Anisotropic Rabi model: bounds on ⟨a†a⟩

A doublet (σz = ±1, σ₊ = σ₋† = |↑⟩⟨↓|) couples to an untruncated oscillator a. In units of a's quantum,
H = a†a + 0.1σz + 0.6(aσ₊ + a†σ₋) + 1.5(a†σ₊ + aσ₋).
Enclose ⟨a†a⟩ in the lowest of the states that H connects to |0,↓⟩ (no quanta).

Bounds are rounded outwards (lower ones down, upper ones up), and pivots are rounded down. Widths come from the printed numbers.

aσ₊ annihilates |0,↓⟩, and a†σ₊ and a†σ₋ alternately generate |0,↓⟩, |1,↑⟩, |2,↓⟩, |3,↑⟩, |4,↓⟩, …. In this chain d(n) = ⟨n|H|n⟩ and β(n) = ⟨n−1|H|n⟩², counting sites from 0.
|2j,↓⟩: d(2j) = 2j − 0.1, β(2j) = 0.36(2j).
|2j+1,↑⟩: d(2j+1) = (2j+1) + 0.1 = 2j + 1.1, β(2j+1) = 2.25(2j+1).
Thus d = −0.1, 1.1, 1.9, 3.1, 3.9, 5.1, 5.9, 7.1, … and β = 0, 2.25, 0.72, 6.75, 1.44, 11.25, 2.16, 15.75, ….

The lowest state is a trial state for H + εa†a, whose lowest level therefore obeys E(ε) ≤ E(0) + ε⟨a†a⟩. So E(0) is needed from above, and E(±ε) from below. The state ψ = (100, −79, 45, −30, 11, −6, 2, −1) has Σψ² = 19328 and Σdψ² = −1000 + 6865.1 + 3847.5 + 2790 + 471.9 + 183.6 + 23.6 + 7.1 = 13188.8, and the links subtract 2(7900√2.25 + 3555√0.72 + 1350√6.75 + 330√1.44 + 66√11.25 + 12√2.16 + 2√15.75) ≥ 38033.7, so ⟨H⟩ ≤ (13188.8 − 38033.7)/19328 ≤ −1.2854. Its own value of a†a, (6241 + 4050 + 2700 + 484 + 180 + 24 + 7)/19328 ≈ 0.708, is no bound.

For ε = 0.05, d(2j) = 2.1j − 0.1 and d(2j+1) = 2.1j + 1.15. For any weight q > 0, a link can lower the energy by at most qψ(n)² + (β/q)ψ(n−1)², by a completed square. So H ≥ diag R, with R(n) = d(n) − q(n) − β(n+1)/q(n+1) and q(0) = 0. The weights q(2j) = 0.5(2j) and q(2j+1) = 0.75(2j+1) give
R(2j) = 2.1j − 0.1 − 0.5(2j) − 3 = 1.1j − 3.1,
R(2j+1) = 2.1j + 1.15 − 0.75(2j+1) − 0.72 = 0.6j − 0.32.
Beyond site 7, R(n) ≥ R(8) = 1.3 ≥ x = −1.2522, so there the pivots of H − x, eliminated inwards by p(n) = d(n) − x − β(n+1)/p(n+1), are at least q(n). From q(8) = 4, rounding down:
p(7): 8.7022 − 2.88/4 → 7.9822
p(6): 7.4522 − 15.75/7.9822 → 5.479
p(5): 6.6022 − 2.16/5.479 → 6.2079
p(4): 5.3522 − 11.25/6.2079 → 3.5399
p(3): 4.5022 − 1.44/3.5399 → 4.0954
p(2): 3.2522 − 6.75/4.0954 → 1.604
p(1): 2.4022 − 0.72/1.604 → 1.9533
p(0): 1.1522 − 2.25/1.9533 → 0.0003
All are positive, so E(0.05) ≥ −1.2522.

For ε = −0.05, d(2j) = 1.9j − 0.1 and d(2j+1) = 1.9j + 1.05. The same q gives R(2j) = 0.9j − 3.1 and R(2j+1) = 0.4j − 0.42. Beyond site 7, R(n) ≥ R(8) = 0.5 ≥ x = −1.3234, and from q(8) = 4:
p(7): 8.0734 − 2.88/4 → 7.3534
p(6): 6.9234 − 15.75/7.3534 → 4.7815
p(5): 6.1734 − 2.16/4.7815 → 5.7216
p(4): 5.0234 − 11.25/5.7216 → 3.0571
p(3): 4.2734 − 1.44/3.0571 → 3.8023
p(2): 3.1234 − 6.75/3.8023 → 1.3481
p(1): 2.3734 − 0.72/1.3481 → 1.8393
p(0): 1.2234 − 2.25/1.8393 → 0.0001
So E(−0.05) ≥ −1.3234.

Hence ⟨a†a⟩ ≥ (−1.2522 + 1.2854)/0.05 = 0.664 and ⟨a†a⟩ ≤ (−1.2854 + 1.3234)/0.05 = 0.76. With more digits in the energies, and ⟨a†a⟩ ≈ 0.709 as the scale:
last site kept | ε | lower | upper | width/⟨a†a⟩
3 | ±0.1 | 0.35 | 2.32 | 2.8
3 | ±0.01 | −2.47 | 3.96 | 9.1
3 | ±0.001 | −31.3 | 32.8 | 90
7 | ±0.1 | 0.63 | 0.82 | 0.27
7 | ±0.01 | 0.698 | 0.721 | 0.032
7 | ±0.001 | 0.681 | 0.738 | 0.080
12 | ±0.1 | 0.63 | 0.82 | 0.27
12 | ±0.01 | 0.701 | 0.718 | 0.024
12 | ±0.001 | 0.7084 | 0.7102 | 0.0025

The curvature −E″(0) ≈ 1.7 adds about 1.7|ε| to the width at small ε, while errors in the energies are divided by |ε|. From the row with last site 12 and ε = ±0.001, 0.7084 ≤ ⟨a†a⟩ ≤ 0.7102.